The transverse-field Ising model on a tube of 5 stacked triangles, at Γ = 1

With Pauli matrices on 15 sites, H = C − Γ Σ Xᵢ and C = Σ J ZᵢZⱼ over 27 bonds:
J = 2 on 1–2, 1–3, 2–3, 13–14, 13–15, 14–15
J = 1 on 4–5, 4–6, 5–6, 10–11, 10–12, 11–12
J = −1 on 1–4, 2–5, 3–6, 4–7, 5–8, 6–9, 7–8, 7–9, 7–10, 8–9, 8–11, 9–12, 10–13, 11–14, 12–15
Bound the lowest energy E₀.

Bounds are rounded outwards (lower ones down, upper ones up), and the values g(b) are rounded down before they are summed. Errors come from the printed bounds.

C is least, −17, in 24 configurations, such as {1,4,10,13} down, which frustrates 2–3, 4–7, 5–6, 7–10, 11–12, 14–15. So −17 − 15×1 = −32 ≤ E₀ ≤ −17. Give each site half of its bonds' energy, of size at most ½Σ|J|. Xᵢ anticommutes with that, so E₀ ≥ −9×√(1² + 2²) − 6×√(1² + 2.5²) ≥ −36.281. That ignores frustration. Sharing out only 0.25C, and bounding the rest by C's minimum, E₀ ≥ −0.75×17 − 9×√(1² + 0.5²) − 6×√(1² + 0.625²) ≥ −29.888.

No off-diagonal element is positive, so E₀ ≥ min Hψ/ψ over configurations, for any ψ > 0 (Barta). Take ψ = r^(C/2) with r = 0.734. If flipping site i raises C by 2bᵢ, then Hψ/ψ = Σ g(bᵢ) with g(b) = −b/2 − 0.734ᵇ, which is at least −2.714 at b = 5, −2.291 at 4, −1.896 at 3, −1.539 at 2, −1.234 at 1, −1 at 0, −0.863 at −1, −0.857 at −2, −1.029 at −3, −1.446 at −4, −2.194 at −5. The worst configuration at 9 of the 23 values of C:
C | configurations | down spins of the worst | Hψ/ψ
−17 | 24 | {1,4,10,13} | 2g(5) + 2g(4) + 6g(2) + 4g(1) + g(0) ≥ −25.18
−15 | 156 | {1,2,4,10,13} | 2g(5) + 2g(4) + 5g(2) + 3g(1) + 2g(0) + g(−1) ≥ −24.27
−13 | 534 | {1,4,5,10,13} | 2g(5) + 2g(4) + 4g(2) + 3g(1) + 2g(0) + g(−1) + g(−2) ≥ −23.588
−3 | 3696 | {1,4,10,11} | g(5) + 2g(4) + 4g(2) + 2g(1) + g(0) + 2g(−2) + g(−3) + 2g(−5) ≥ −24.051
−1 | 4032 | {1,2,4,5,7…12} | g(5) + 2g(4) + 4g(2) + 2g(1) + 3g(−2) + 3g(−5) ≥ −25.073
5 | 2616 | {1,4,10,11,12} | g(5) + 5g(2) + 2g(1) + g(0) + 3g(−4) + 3g(−5) ≥ −24.797
13 | 624 | {1,2,3,10,11} | 2g(4) + 2g(2) + 5g(−2) + g(−3) + 5g(−5) ≥ −23.944
15 | 408 | {4…12} | 3g(4) + 6g(−2) + 6g(−5) ≥ −25.179
27 | 8 | {4,5,6,10,11,12} | 3g(0) + 6g(−4) + 6g(−5) ≥ −24.84
The other 14 values of C give at least −24.69, so Barta's bound is E₀ ≥ −25.18.

The eigenvector certifies −22.52347 ≤ E₀ ≤ −22.52346. It has mean X ≈ 0.67, and weight ≈ 0.14 on the 24 minima of C. Optimized Barta and Rayleigh bounds, with sizes counted after symmetry, and errors from that upper end relative to the 5.52346 that it gains below −17:
  log ψ ∝ C (1 parameter): −25.175 (48%) and −22.193 (6.0%)
  a weight per bond (5 parameters): −23.900 (25%) and −22.357 (3.0%)
  + ZᵢZⱼ at distance 2 (9 parameters, 0.2 s): −23.192 (12%) and −22.477 (0.84%)
  + all ZᵢZⱼ (15 parameters): −23.096 (10%) and −22.494 (0.53%)
  + any function of each bᵢ (20 parameters, 0.3 s): −22.846 (5.8%) and −22.5136 (0.18%)
Minimizing ⟨H⟩ subject only to ⟨O†O⟩ ≥ 0 needs no enumeration. It gives −24.383 (34%; 48 moments) with O spanned by 1 and single Paulis, −23.884 (25%; 121 moments) with bond ZZ too and −22.724 (3.6%; 834 moments, 2 s) with all bond strings.

The two simple lower bounds at other fields, each retuned, with wC shared out among the sites and the rest bounded by C's minimum:
Γ | w | anticommutation ≥ | r | Barta ≥ | E₀ ≤
0.25 | 0.05 | −20.26 | 0.556 | −18.35 | −17.49
3 | 0.8 | −55.64 | 0.8686 | −50.39 | −48.20
10 | 1 | −153.63 | 0.9534 | −151.97 | −151.06